Casimir bounds for Fe₈ as a sulfide-bridged trigonal prism with both ends capped

All 8 sites are Fe³⁺ (s = 5/2). H = Σ J Sᵢ·Sⱼ over 15 bonds (model values, cm⁻¹):
J = 250 on 1–2, 1–3, 1–4, 2–3, 2–4, 3–4, 5–6, 5–7, 5–8, 6–7, 6–8, 7–8
J = 200 on 2–5, 3–6, 4–7
Bound E₀, the lowest of its 1,679,616 energies, by splitting H into solvable pieces.

Bounds are rounded outwards (lower ones down, upper ones up). Gaps, the slack and its shares come from the printed numbers.

If H is a sum of pieces, E₀ is at least the sum of their lowest eigenvalues. S(A) sums the spins on the sites A, so S(A)² = Σ s(s+1) + 2Σ Sᵢ·Sⱼ. Two such spins of sizes a and b, coupled to c (written a ⊗ b → c), have S(A)·S(B) = [c(c+1) − a(a+1) − b(b+1)]/2. Images are under the 12 symmetries generated by (3 4)(6 7), (2 3)(5 6) and (1 8)(2 5)(3 6)(4 7).

Minimizing each bond, E₀ ≥ −12×250×(5/2)×(5/2 + 1) − 3×200×(5/2)×(5/2 + 1) = −31500. That would need S₂·S(1,3,4,5) = −4×8.75 = −35, below its minimum −27.5.

A star is a site with some of its neighbours. A linear program shares the couplings among stars:
  100 S₂·S(1,3,4,5) ≥ −100×(5/2)×(10 + 1) = −2750 [6 images]
  125 S₁·S(2,3,4) ≥ −125×(5/2)×(15/2 + 1) = −2656.25; likewise S₈·S(5,6,7)
  25 S₂·S(1,3,4) ≥ −25×(5/2)×(15/2 + 1) = −531.25; likewise S₃·S(1,2,4), S₄·S(1,2,3), S₅·S(6,7,8), S₆·S(5,7,8) and S₇·S(5,6,8)
Pairs in several pieces get their full J: 125 + 100 + 25 = 250 on 1–2; 2×100 + 2×25 = 250 on 2–3; 2×100 = 200 on 2–5 (and pairs equivalent by symmetry). So E₀ ≥ −6×2750 − 2×2656.25 − 6×531.25 = −25000. No weights do better: ⟨Sᵢ·Sⱼ⟩ = −85/12 on 1–2, 1–3, 1–4, 2–3, 2–4, 3–4, 5–6, 5–7, 5–8, 6–7, 6–8, 7–8; −6.25 on 2–5, 3–6, 4–7 obeys all such inequalities at this energy. But it makes S(1,2,3,4)² = 35 + 2×(−6×85/12) = −50, below its minimum 0.

Adding triangles and tetrahedra:
  125 S(1,2,3,4)² ≥ 0; likewise S(5,6,7,8)²
  200 S₂·S₅ ≥ −200×(5/2)×(5/2 + 1) = −1750; likewise S₃·S₆ and S₄·S₇
Subtract the squares' s(s+1) terms, 1000×8.75 = 8750. So E₀ ≥ −3×1750 − 8750 = −14000. Bicliques such as S(1,2)·S(3,4) gain nothing.

S(A)², S(B)² and S(A)·S(B) commute, so mixed pieces are solvable too, bonded or not:
  88 S₂·S(1,3,4,5) + 21.5 S(1,3,4,5)² is least at 5/2 ⊗ 5 → 5/2: 88×(−15) + 21.5×30 = −675 [6 images]
  −5 S₁·S(5,6,7) + 1.5 S(5,6,7)² is least at 5/2 ⊗ 7/2 → 6: −5×8.75 + 1.5×15.75 = −20.125 [2 images]
  −38 S₂·S(6,7,8) + 19 S(6,7,8)² is least at 5/2 ⊗ 5/2 → 5: −38×6.25 + 19×8.75 = −71.25 [6 images]
  −10 S(2,5)·S(3,6) + 6 S(2,5)² + 6 S(3,6)² is least at 0 ⊗ 0 → 0: −10×0 + 6×0 + 6×0 = 0 [3 images]
Pairs in several pieces get their full J: 88 + 2×43 + 2×38 = 250 on 1–2; 43 − 5 − 38 = 0 on 1–5; 2×88 + 43 + 38 + 3 − 10 = 250 on 2–3; 2×88 + 2×12 = 200 on 2–5; 2×43 − 10 − 2×38 = 0 on 2–6 (and pairs equivalent by symmetry). Subtract the squares' s(s+1) terms, 939×8.75 = 8216.25. So E₀ ≥ −6×675 − 2×20.125 − 6×71.25 − 8216.25 = −12734.

Any state's mean energy bounds E₀ from above. A collinear state with 3, 4, 5, 8 down frustrates 1–2, 3–4, 5–8, 6–7 and gives −8×1562.5 − 3×1250 + 4×1562.5 = −10000. In a coupled state Sᵢ acts as gᵢS(A) (projection theorem), with g = 1 at first. Joining A to B adds the energy K times the product S(A)·S(B), where K = Σ J gᵢgⱼ over the bonds between them:
  Align S(1,7) to 5: g = 1/2.
  Align S(2,6) to 5: g = 1/2.
  Align S(3,5) to 5: g = 1/2.
  Align S(4,8) to 5: g = 1/2.
  S(1,7) with S(4,8), 5 ⊗ 5 → 0: product (0 − 30 − 30)/2 = −30, K = 2×250×(1/2)×(1/2) + 200×(1/2)×(1/2) = 175, energy −5250.
  S(2,6) with S(3,5), 5 ⊗ 5 → 0: product (0 − 30 − 30)/2 = −30, K = 2×250×(1/2)×(1/2) + 2×200×(1/2)×(1/2) = 225, energy −6750.
So E₀ ≤ −5250 − 6750 = −12000, with S = 0.

method | certified E₀ | relative gap to −12260
15 bonds | ≥ −31500 | 157%
+ 74 stars | ≥ −25000 | 104%
+ 10 triangles and tetrahedra | ≥ −14000 | 14%
+ 9 bicliques | ≥ −14000 | 14%
17 pieces as above | ≥ −12734 | 3.9%
best mixed pieces found (<0.1 s) | ≥ −12729 | 3.8%
SDP, ⟨O†O⟩ ≥ 0 for O linear in the spins (6 moments, <0.1 s) | ≥ −14001 | 14%
SDP, O quadratic (59 moments, <0.1 s) | ≥ −12571 | 2.5%
collinear | ≤ −10000 | 18%
coupled | ≤ −12000 | 2.1%
matrix-product state (80 multiplets kept, S = 1, 2 s) | ≤ −12260 | 0

Uncertified ⟨Sᵢ·Sⱼ⟩, averaged over images, in the matrix-product state (coupled state in brackets): −2.70 (−2.50) on 1–2, −2.52 (−2.50) on 2–3, −7.38 (−7.50) on 2–5. The last split's slack, −12260 + 12734 = 474, divides among its pieces by how far their means in that state (from unrounded correlations) exceed their minima:
piece | mean | minimum | share with images
88 S₂·S(1,3,4,5) + 21.5 S(1,3,4,5)² | −644.7 | −675 | 38%
−38 S₂·S(6,7,8) + 19 S(6,7,8)² | −44.7 | −71.25 | 34%
−10 S(2,5)·S(3,6) + 6 S(2,5)² + 6 S(3,6)² | 41.3 | 0 | 26%
−5 S₁·S(5,6,7) + 1.5 S(5,6,7)² | −15.9 | −20.125 | 2%